Is there a complete gap above band 2 of a rhombohedral lattice with space group R3c?

An atom in the infinite continuum has H = −∇² + V with

V = [sin(x − 2z) − sin(y + 2z) − sin(x − y + 2z)] − [sin(2x − y) − sin(x − 2y) − sin(x + y)] sin 3z.

The coordinates are the phases bᵢ·r of the conventional cell's reciprocal basis, so ∇² = ∂x² + ∂x∂y + ∂y² + 0.25∂z², with energies in units of ħ²b₁²/2m. Reciprocal vectors G = (h, j, l) have integer entries with j + l − h divisible by 3, and |G|² = h² + hj + j² + 0.25l². Bound Δ = min E₃(k) − max E₂(k), over the whole Brillouin zone of the primitive cell. Γ is the point k = 0.

Bounds are rounded outwards (lower ones down, upper ones up), and squared distances are rounded up. Percentages and bounds on Δ come from the printed numbers, unless marked “before rounding” or “by slope”.

Term by term V ≥ −(1×3 + 1×3) = −6, and subdividing the cell proves V ≥ v = −3.01. Treated as separate oscillators (uncertified), the wells give Δ ≈ 1.4.

well at (in units of π) | per primitive cell | V | curvatures κ | quanta √(2κ) | lowest level
(0, 0, 1/4) | 2 | −3.00 | 1.50, 1.50, 3.00 | 1.73, 1.73, 2.45 | −0.05
(0.55, 0.52, 0.18) | 6 | −2.92 | 1.58, 4.83, 6.52 | 1.78, 3.11, 3.61 | 1.33

Symmetry and time reversal leave 1/12 of the zone, a polyhedron with corners (5/12, 5/12, 0), (0, 0, 3/2), (0, 0, −3/2), (3/4, 0, −1/2), (1/4, 0, 3/2), (1/4, 0, −3/2), (2/3, 1/6, −1/2), (1/6, 1/6, 3/2) and (1/6, 1/6, −3/2), where |k|² ≤ 31/48. Plane waves up to a cutoff give upper bounds. On the rest H(k) ≥ d(G) = (|G| − |k|max)² − 3.01. If every d exceeds 0.6, subtracting Σ V|G⟩⟨G|V/(d − 0.6) over them (Schur) gives a lower matrix, whose levels below 0.6 are lower bounds at every k. Where a coarse search puts the edges, the two matrices give:

G² up to | waves | least d | E₂ at Γ | E₃ at (0, 1/2, 1)
4.25 | 27 | (√5 − 0.804)² − 3.01 ≈ −1.0 | ≤ −0.138, no lower bound | ≤ 0.467, no lower bound
7.25 | 69 | (√8 − 0.804)² − 3.01 ≈ 1.1 | [−0.661, −0.254] | [−0.578, 0.247]
12 | 143 | (√13.25 − 0.804)² − 3.01 ≈ 5.0 | [−0.2808, −0.2768] | [0.170, 0.184]
19.25 | 281 | (√20 − 0.804)² − 3.01 ≈ 10.4 | [−0.27843, −0.27812] | [0.17660, 0.17751]

With 281 waves, the symmetry points and corners show that Δ ≤ 0.178 + 0.279 = 0.457:

k | levels for V = 0 | lower bands, roughly | E₂ | E₃
Γ | 0, 5/4 (×6) | −0.77 | [−0.279, −0.278] | [0.323, 0.324]
(1/2, 0, 1/2) | 5/16 (×2), 21/16 (×4) | −0.57 | [−0.574, −0.573] | [0.505, 0.507]
(0, 1/2, 1) | 1/2 (×2), 3/4 (×2) | −0.60 | [−0.439, −0.437] | [0.176, 0.178]
(0, 0, 3/2) | 9/16 (×2), 17/16 (×6) | −0.51 | [−0.515, −0.514] | [0.439, 0.441]
(5/12, 5/12, 0) | 25/48 (×3) | −0.58 | [−0.477, −0.476] | [0.230, 0.232]
(3/4, 0, −1/2) | 5/8 (×3) | −0.53 | [−0.507, −0.505] | [0.270, 0.272]
(2/3, 1/6, −1/2) | 31/48 (×4) | −0.52 | [−0.521, −0.519] | [0.264, 0.266]

In between, use that H(k) − |k|² is affine in k. Cut the domain into seven cells and freeze the two lowest states of each centre. Their top Ritz value is at least E₂ and convex in k, so the corners prove E₂ ≤ 0.775:

corners (worst 6 cells) | top Ritz value there
(5/12, 5/12, 0), (0, 0, 3/2), (0, 0, −3/2), (1/4, 0, −3/2) | −0.327, 0.775, 0.069, −0.081
(5/12, 5/12, 0), (0, 0, 3/2), (3/4, 0, −1/2), (1/4, 0, −3/2) | −0.386, 0.487, −0.325, 0.228
(5/12, 5/12, 0), (0, 0, 3/2), (3/4, 0, −1/2), (1/4, 0, 3/2) | −0.340, 0.049, −0.134, −0.261
(5/12, 5/12, 0), (0, 0, −3/2), (1/4, 0, −3/2), (1/6, 1/6, −3/2) | 0.039, −0.302, −0.406, −0.472
(5/12, 5/12, 0), (0, 0, 3/2), (1/4, 0, 3/2), (1/6, 1/6, 3/2) | −0.005, −0.274, −0.464, −0.468
(5/12, 5/12, 0), (3/4, 0, −1/2), (2/3, 1/6, −1/2), (1/6, 1/6, −3/2) | −0.341, −0.404, −0.486, −0.095

For E₃, cut the domain afresh, and in each cell add to the lower matrix a large multiple of the projector on the centre's two lowest states. That has rank two, so the least eigenvalue μ is still at most E₃. For any point c, μ − |k − c|² is concave in k, so its least value at the corners bounds the whole cell. With rounded entries this gives E₃ ≥ −0.539:

corners (worst 6 cells) | μ there | c | squared distance to c | least difference
(5/12, 5/12, 0), (0, 0, 3/2), (3/4, 0, −1/2), (1/4, 0, −3/2) | 0.164, −0.047, 0.092, 0.134 | (0.12, 0, 0.12) | 0.389, 0.491, 0.493, 0.673 | −0.539
(5/12, 5/12, 0), (0, 0, 3/2), (0, 0, −3/2), (1/4, 0, −3/2) | 0.133, 0.027, 0.205, 0.190 | (0.12, 0, 0.11) | 0.389, 0.498, 0.663, 0.665 | −0.475
(5/12, 5/12, 0), (0, 0, 3/2), (3/4, 0, −1/2), (1/4, 0, 3/2) | 0.138, 0.034, 0.028, 0.121 | (0.38, 0, 0.5) | 0.253, 0.395, 0.387, 0.267 | −0.361
(5/12, 5/12, 0), (0, 0, 3/2), (1/4, 0, 3/2), (1/6, 1/6, 3/2) | 0.125, 0.261, 0.246, 0.241 | (0.23, 0.23, 0.66) | 0.214, 0.336, 0.226, 0.189 | −0.089
(5/12, 5/12, 0), (0, 0, −3/2), (1/4, 0, −3/2), (1/6, 1/6, −3/2) | 0.153, 0.294, 0.236, 0.256 | (0.24, 0.24, −0.65) | 0.200, 0.354, 0.236, 0.197 | −0.060
(5/12, 5/12, 0), (3/4, 0, −1/2), (1/4, 0, −3/2), (1/6, 1/6, −3/2) | 0.209, 0.205, 0.191, 0.216 | (0.33, 0.2, −0.77) | 0.222, 0.151, 0.196, 0.167 | −0.013

Conversely, E₂ ≥ −0.27843 at Γ and E₃ ≤ 0.17751 at (0, 1/2, 1), so Δ ≤ 0.45594. The slack is the distance to that, as a share of its size. Now bisect the worst cell repeatedly, each half keeping its parent's bound if that is better. Here the corner values and distances aren't rounded. For comparison, the last column uses only that √(E + 3.01) has slope at most 1 in k, with at least as many cells.

cells | max E₂ ≤ | min E₃ ≥ | Δ ≥ | slack | time | Δ ≥, by slope
7 + 7 | 0.775 | −0.538 | −1.313 | 388% | 1.1 s | −6.002
40 + 40 | −0.180 | 0.097 | 0.277 | 39% | 9.3 s | −2.185
200 + 200 | −0.2773 | 0.1758 | 0.4531 | 0.62% | 48 s | −0.787

So 0.4531 ≤ Δ ≤ 0.45594, and the gap is complete. Before rounding, the cutoff's uncertainty in the two levels behind the upper bound makes up 44% of this interval. The cells that could still hold the edges are too spread out to locate them. The oscillator estimate is about 3.1 times the gap.

The same proof at other depths gives:

V scaled by | max E₂ | min E₃ | Δ
0.25 | [0.948, 0.950] | [0.569, 0.581] | [−0.381, −0.367]
0.5 | [0.577, 0.579] | [0.544, 0.551] | [−0.035, −0.026]
0.75 | [0.164, 0.165] | [0.411, 0.413] | [0.246, 0.249]
1 | [−0.27843, −0.2773] | [0.1758, 0.17751] | [0.4531, 0.45594]

The gap opens between 0.5 and 0.75 times this depth.